Casimir inequalities for a spin-(½, ½, 1, 1, 1) Heisenberg strip with five sites, two pentagons and one hexagon per cell

Each cell n ∈ ℤ has spins aₙ, bₙ, cₙ, dₙ and fₙ of lengths ½, ½, 1, 1 and 1 (ħ = 1), and

H = Σₙ [aₙ·bₙ + aₙ·cₙ + bₙ·fₙ + cₙ·aₙ₊₁ + fₙ·bₙ₊₁ + cₙ·dₙ + dₙ·fₙ].

Bound the ground-state energy per cell, e, in exact rationals by adding angular momenta.

Bounds and percentage ranges are rounded outwards (lower ends down, upper ends up). The gap and percentages come from the printed bounds.

Averaged over n, let x = ⟨aₙ·bₙ⟩, y = ⟨aₙ·cₙ + bₙ·fₙ + cₙ·aₙ₊₁ + fₙ·bₙ₊₁⟩/4 and z = ⟨cₙ·dₙ + dₙ·fₙ⟩/2, so that e = x + 4y + 2z. A block here is two groups of spins, with one coupling inside each and one between them. The pairs in a group of total length A add up to [A(A + 1) − Σs(s + 1)]/2, and groups of lengths A ≥ B have a scalar product in [−B(A + 1), AB]. A block's lowest level, averaged over its images under the lattice's symmetries, is a linear inequality on the means, and a linear program combines these.

Single bonds give x ≥ −3/4, y ≥ −1 and z ≥ −2, so e ≥ −3/4 − 4 − 4 = −35/4 = −8.75.

Blocks of three spins:
- a₁·(b₁ + c₁) ≥ −½×(3/2 + 1), so x + y ≥ −5/4 (the last optimum had −7/4).
- a₂·(c₁ + c₂) ≥ −½×(2 + 1), so y ≥ −3/4 (was −1).
- d₁·(c₁ + f₁) ≥ −1×(2 + 1), so z ≥ −3/2 (was −2).
Then e = (x + y) + 3y + 2z ≥ −5/4 − 9/4 − 3 = −13/2 = −6.5. An optimal point is x = −1/2, y = −3/4, z = −3/2.

Blocks of four spins:
- a₂·(c₁ + b₂ + c₂) ≥ −½×(5/2 + 1), so x + 2y ≥ −7/4 (was −2).
Then e = (x + 2y) + 2y + 2z ≥ −7/4 − 3/2 − 3 = −25/4 = −6.25. An optimal point is x = −1/4, y = −3/4, z = −3/2. Such blocks of five or six gain nothing in x, y and z alone.

Bring in the uncoupled p = ⟨aₙ·dₙ + bₙ·dₙ + dₙ·aₙ₊₁ + dₙ·bₙ₊₁⟩/4 and q = ⟨aₙ·aₙ₊₁ + bₙ·bₙ₊₁⟩/2, which must cancel in the end:
- With a₁ + b₁ of length 0 or 1, −d₁·(a₁ + b₁) + a₁·b₁ is at least 0 − 3/4 = −3/4 or −1 + 1/4 = −3/4, so x − 2p ≥ −3/4.
- With a₁ + d₁ + a₂ of length 0, 1 or 2, 2 c₁·(a₁ + d₁ + a₂) + a₁·d₁ + a₁·a₂ + d₁·a₂ is at least 0 − 7/4 = −7/4, −4 − 3/4 = −19/4 or −6 + 5/4 = −19/4, so 4y + 2z + 2p + q ≥ −19/4.
- a₁·a₂ ≤ ½×½, so q ≤ 1/4.
Then e = (x − 2p) + (4y + 2z + 2p + q) − q ≥ −3/4 − 19/4 − 1/4 = −23/4 = −5.75. An optimal point is x = −3/4, y = −1/2, z = −3/2, p = 0, q = 1/4.

All two-group blocks of up to six among seven consecutive spins (ordered a₁, b₁, c₁, d₁, f₁, a₂, …), with 13 unknowns, stay at −23/4. The uncoupled p and q were picked with hindsight, by trying subsets of the means in this program's certificate.

From above, take products of blocks in which two groups at full length are coupled to their least total spin. The projection theorem gives the moments, and a bond between blocks has their product. Periods of 1 and 2 cells were searched.
- Single spins, repeated every cell: point a₁, b₁, d₁ up and c₁, f₁ down. Then x = 1/4, y = −1/2 and z = −1, so e ≤ −15/4 = −3.75.
- Pairs: nothing lower was found.
- Up to five spins, repeated every cell: couple b₁ + d₁ + a₂ (spin 2) with c₁ + f₁ (spin 2) to a singlet, so that, for example, ⟨c₁·d₁⟩ = −3/2 and ⟨b₁·c₁⟩ = −3/4. Then x = 0, y = (2×0 − 2×3/4)/4 = −3/8 and z = −3/2, so e ≤ −9/2 = −4.5.

Numerically, locally translation-invariant density matrices on 9 spins certify e ≥ −5.550 (2 s for the best cluster tried), and a matrix-product state of bond dimension 32 certifies e ≤ −5.331 (2 s). The gap between the rational bounds −23/4 and −9/2 is 1.25, about 23% of |e| ≈ 5.331. By the numerical bounds, the rational lower bound's own error is 16 to 34% of that gap.

The matrix-product state has x = 0.1213, y = −0.6744, z = −1.3774, p = 0.3739 and q = 0.1818 (uncertified). Its excess over −23/4, which includes its own error, is the sum of each inequality's slack times its multiplier:

inequality | slack | multiplier | product
x − 2p ≥ −3/4 | 0.1235 | 1 | 0.1235
4y + 2z + 2p + q ≥ −19/4 | 0.2272 | 1 | 0.2272
q ≤ 1/4 | 0.0682 | 1 | 0.0682

These products, from the rounded means, add up to 0.4189.